Three-photon Rabi model with a Kerr term: can a converged truncation be trusted?

A doublet (σz = ±1, σ₊ = σ₋† = |↑⟩⟨↓|) couples to an untruncated oscillator a. In units of a's quantum,
H = a†a + 1.5σz + 0.005a†²a² + 0.1(a³ + a†³)(σ₊ + σ₋).
Among the states that H connects to |1,↓⟩ (one quantum), the lowest level seems to settle when a few are kept. Is that plateau the sector's ground energy?

Bounds are rounded outwards (lower ones down, upper ones up). Gaps and percentages come from the printed numbers.

a³σ₊ annihilates |1,↓⟩, and a†³σ₊ and a†³σ₋ alternately generate |1,↓⟩, |4,↑⟩, |7,↓⟩, |10,↑⟩, |13,↓⟩, …. In this chain d(n) = ⟨n|H|n⟩ and β(n) = ⟨n−1|H|n⟩², counting sites from 0.
|6j+1,↓⟩: d(2j) = (6j+1) − 1.5 + 0.005(6j+1)(6j) = 0.18j² + 6.03j − 0.5, β(2j) = 0.01(6j+1)(6j)(6j−1).
|6j+4,↑⟩: d(2j+1) = (6j+4) + 1.5 + 0.005(6j+4)(6j+3) = 0.18j² + 6.21j + 5.56, β(2j+1) = 0.01(6j+4)(6j+3)(6j+2).
Thus d = −0.5, 5.56, 5.71, 11.95, 12.28, 18.7, 19.21, 25.81, … and β = 0, 0.24, 2.1, 7.2, 17.16, 33.6, 58.14, 92.4, ….

Cut after sites 1, 2, 3, 4, 6 and 8, the chain gives the upper bounds −0.53934846, −0.54162538, −0.54187122, −0.54190433, −0.54191172 and −0.54191221.

Further along, a flat wave of alternating sign has about this energy:
n | (d(n) + d(n+1))/2 | β(n+1) | β(n+2) | mean d minus both √β
2 | 8.83 | 7.2 | 17.16 | 2.00
4 | 15.49 | 33.6 | 58.14 | 2.07
10 | 37.63 | 359.04 | 466.2 | −2.91
20 | 81.73 | 2499.84 | 2874.3 | −21.9
40 | 196.93 | 18607.44 | 20002.5 | −80.9
100 | 758.53 | 278178.24 | 286523.1 | −304
200 | 2414.53 | 2192556.24 | 2225444.1 | −558
400 | 8426.53 | 17409912.24 | 17540486.1 | 65.9

For any weight q > 0, a link can lower the energy by at most qψ(n)² + (β/q)ψ(n−1)², by a completed square. So H ≥ diag R, with R(n) = d(n) − q(n) − β(n+1)/q(n+1) and q(0) = 0. The weights q(2j) = 0.004(6j+1)(6j) and q(2j+1) = 0.004(6j+4)(6j+3) give
R(2j) = 0.18j² + 6.03j − 0.5 − 0.004(6j+1)(6j) − 2.5(6j+2) = 0.036j² − 8.994j − 5.5,
R(2j+1) = 0.18j² + 6.21j + 5.56 − 0.004(6j+4)(6j+3) − 2.5(6j+5) = 0.036j² − 8.958j − 6.988.
So the lowest energy is E ≥ R(250) = −567.25.

Now keep up to 286 sites exact. For the tail, q(2j) = 0.0032(6j+1)(6j) and q(2j+1) = 0.0032(6j+4)(6j+3) give
R(2j) = 0.18j² + 6.03j − 0.5 − 0.0032(6j+1)(6j) − 3.125(6j+2) = 0.0648j² − 12.7392j − 6.75,
R(2j+1) = 0.18j² + 6.21j + 5.56 − 0.0032(6j+4)(6j+3) − 3.125(6j+5) = 0.0648j² − 12.6744j − 10.1034.
Positive Schur pivots on those sites prove each lower bound. With S = d(0) − E ≈ 555:
last site kept | lower (pivots) | upper (chain cut there) | gap/S | time
35 | −633 (tail) | −38 | 1.1 | 7 ms
68 | −633 (tail) | −142 | 0.88 | 10 ms
115 | −633 (tail) | −305 | 0.59 | 20 ms
167 | −633 (tail) | −453 | 0.32 | 30 ms
224 | −621.2 | −542.4 | 0.14 | 30 ms
285 | −555.9938 | −555.9892 | 8.3e-6 | 30 ms
(tail): set by the least R further out.

So the plateau is misleading: E lies at least 555.44 below −0.54191221. The last trial state peaks on site 228, |685,↓⟩, with ⟨a†a⟩ ≈ 685 and ⟨σz⟩ ≈ −4e-4, where the chain cut after site 8 has ⟨a†a⟩ ≈ 1.03 and ⟨σz⟩ ≈ −0.985 (uncertified). The first bound is short by 2.0% of S.